Onsager's bound for 66 ions in a round harmonic trap

66 classical point ions move in three dimensions: 30 of kind A (charge q = 2, stiffness s = 1), 20 of kind B (charge q = 1, stiffness s = 3), 10 of kind C (charge q = 1, stiffness s = 6) and 6 of kind D (charge q = 1, stiffness s = 8). A pair at distance r has the energy qq′/r, and the trap gives each particle qsρ²/2, where ρ is its distance from the centre. Enclose the lowest energy E₀.

Bounds are rounded outwards (lower ones down, upper ones up). Percentage gaps come from the printed bounds.

Onsager's idea is to smear each charge over a ball of radius a. By Newton's theorem that can only lower the repulsions, and it adds the self-energy 3q²/(5a). The result is a charged fluid, whose energy is convex in its density, so it can't lie below the fluid's equilibrium.

The fluid. A layer that encloses the charge y balances at ρ³ = y/s, and adds (3/2)(sy²)^(1/3) per unit charge, whose integral is 0.9(sy⁵)^(1/3). Stiffer kinds lie inside, with empty gaps between them.
kind | y | ρ | energy
D | 0 to 6 | 0 to 0.909 | 35.7
C | 6 to 16 | 1 to 1.387 | 133.7
B | 16 to 36 | 1.747 to 2.289 | 377.6
A | 36 to 96 | 3.302 to 4.579 | 1458.2
The total is 2005.2.

Smearing also raises a particle's trap energy by (3/10)qsa². The two costs are least at a³ = q/s, when the ball has the fluid's density, and then total 0.9q²/a. The table uses the unrounded a.
kind | a | cost each | cost in all
A | 1.2599 | 2.85732 | 85.7
B | 0.6934 | 1.29802 | 26.0
C | 0.5503 | 1.63541 | 16.4
D | 0.5 | 1.8 | 10.8
Subtracting 138.9 gives E₀ ≥ 1866.3.

The best of 300 numerical descents gives 1866.3 ≤ E₀ ≤ 1878.4. Its particles lie at these ρ:
kind | fluid | crystal | 2a | median distance to the nearest particle of any kind
A | 3.30–4.58 | 30 at 3.90–3.92 | 2.52 | 2.19
B | 1.75–2.29 | 20 at 1.95–2.00 | 1.39 | 1.19
C | 1.00–1.39 | 10 at 1.11–1.16 | 1.10 | 0.87
D | 0.00–0.91 | 1 at 0.37, 5 at 0.68–0.72 | 1.00 | 0.84

Overlapping balls account for 0.5% of the gap (uncertified, from unrounded values): 14 AA pairs within 2.52, the closest at 2.45 (under 0.1%); 1 BB pair within 1.39, the closest at 1.38 (under 0.1%); 23 BC pairs within 1.24, the closest at 1.12 (under 0.1%); 4 CC pairs within 1.10, the closest at 0.99 (under 0.1%); 26 CD pairs within 1.05, the closest at 0.79 (0.4%) and 9 DD pairs within 1.00, the closest at 0.83 (0.1%). The rest is the smeared crystal's energy above the fluid's. Relative to the correlation energy, 126.8, by which the crystal undercuts the 2005.2 of the fluid, the gap is 9.5%. Other shapes, each at its best size, do no better:
smearing | lower bound | gap
hollow spheres | 1859.4 | 15%
Gaussian clouds | 1861.6 | 13%
balls of one radius, 0.881 | 1845.8 | 26%

By the virial theorem the trap holds a third of E₀, so in any ground state its energy is between 622.1 and 626.2.